Classical spins with compass and single-ion terms on the simple cubic lattice, with J₁, K₁ and A

The infinite simple cubic lattice consists of the integer points (x, y, z), with metric R² = x² + y² + z². Each site has a classical unit vector S in three dimensions, and each pair of class 1 has the energy J₁ S·S′ + K₁(n·S)(n·S′). For the separation (x, y, z) from S to S′, n is the shortest integer vector along it. Each site adds A S_z².

class | R² | example | pairs per site
1 | 1 | (0,0,0) to (1,0,0) | 3

Bound the ground-state energy per site, E₀, for (J₁, K₁, A) = (−3, 4, −1), (−2, 2, −1), (5, −6, 3) and (2, −1, −1).

Lower bounds given as decimals are rounded down. Gaps come from the printed bounds.

The Luttinger–Tisza method relaxes |S| = 1 on every site to ⟨|S|²⟩ = 1 on average. The energy is then a quadratic form in Fourier modes, so E₀ ≥ min λ(k), where λ is the lowest eigenvalue of Λ = ½ Σ M e^(ik·r), summed over the separations r, with M the matrix of a bond S·MS′ (and twice the single-ion matrix at r = 0). Here k·r = ux + vy + wz. The nonzero upper entries are
Λ(x,x) = J₁(cos u + cos v + cos w) + K₁ cos u
Λ(y,y) = J₁(cos u + cos v + cos w) + K₁ cos v
Λ(z,z) = J₁(cos u + cos v + cos w) + K₁ cos w + A

Symmetric points of the zone, with some exact eigenvalues, are:
k₁ = (0°, 0°, 0°): 3J₁ + K₁ (×2), 3J₁ + K₁ + A
k₂ = (180°, 0°, 0°): J₁ − K₁, J₁ + K₁, J₁ + K₁ + A
k₃ = (0°, 0°, 180°): J₁ − K₁ + A, J₁ + K₁ (×2)
k₄ = (180°, 180°, 0°): −J₁ − K₁ (×2), K₁ + A − J₁
k₅ = (180°, 0°, 180°): −J₁ − K₁, A − J₁ − K₁, K₁ − J₁
k₆ = (180°, 180°, 180°): −3J₁ − K₁ (×2), A − 3J₁ − K₁

For (−3, 4, −1), the largest singular value of M is 3 in class 1, and the single-ion term is at least −1, so term by term E₀ ≥ −3·3 − 1 = −10.
In floating point, λ = −6, −7, −8, −1, −2, 4 at the symmetric points. The least found is −8, at k₃. A grid of N steps along each reciprocal period misses at most B(2π/N)²/8, where B sums bounds on Λ's second derivatives in those phases. With B = 9, the grids N = 8, 64, 8192 (refined only where needed, in interval arithmetic) each have the least λ = −8, and so prove E₀ ≥ −8.70, −8.011, −8.0001.
Collinear spins with periods (1,0,0), (0,1,0), (0,0,2), pointing along [0,0,−1] at (0,0,0); [0,0,1] at (0,0,1), have energies per site, coupling by coupling, of (−3, −4, −1) and E = −8. So −8.0001 ≤ E₀ ≤ −8. Relative to the size of the upper bound, the gaps were 25% (terms) and 0.0013% (Luttinger–Tisza, all from the grid and rounding).

For (−2, 2, −1), the largest singular value of M is 2 in class 1, and the single-ion term is at least −1, so term by term E₀ ≥ −3·2 − 1 = −7.
Here λ = −5, −4, −5, 0, −1, 3 at the symmetric points. The least found is −5, at k₁ and k₃. With B = 6, the grids N = 8, 64, 8192 each have the least λ = −5, and so prove E₀ ≥ −5.47, −5.0073, −5.0001, in 5 s.
Parallel spins along (0,0,−1) have energies (−6, 2, −1) and E = −5. So −5.0001 ≤ E₀ ≤ −5. The gaps were 40% (terms) and 0.0020% (Luttinger–Tisza, all from the grid and rounding).

For (5, −6, 3), the largest singular value of M is 5 in class 1, and the single-ion term is at least 0, so term by term E₀ ≥ −3·5 = −15.
Here λ = 9, −1, −1, −8, −11, −9 at the symmetric points. The least found is −11, at k₅. With B = 15, the grids N = 8, 64, 8192 each have the least λ = −11, and so prove E₀ ≥ −12.2, −11.019, −11.0001.
Collinear spins with periods (1,0,0), (0,1,1), (0,1,−1), pointing along [1,0,0] at (0,0,0); [−1,0,0] at (0,1,0), have energies (−5, −6, 0) and E = −11. So −11.0001 ≤ E₀ ≤ −11. The gaps were 36% (terms) and 0.00091% (Luttinger–Tisza, all from the grid and rounding).

For (2, −1, −1), the largest singular value of M is 2 in class 1, and the single-ion term is at least −1, so term by term E₀ ≥ −3·2 − 1 = −7.
Here λ = 4, 0, 1, −4, −3, −6 at the symmetric points. The least found is −6, at k₆. With B = 6, the grids N = 8, 64, 8192 each have the least λ = −6, and so prove E₀ ≥ −6.47, −6.0073, −6.0001.
Collinear spins with periods (1,1,0), (1,0,1), (0,1,1), pointing along [0,0,1] at (0,0,0); [0,0,−1] at (1,0,0), have energies (−6, 1, −1) and E = −6. So −6.0001 ≤ E₀ ≤ −6. The gaps were 17% (terms) and 0.0017% (Luttinger–Tisza, all from the grid and rounding).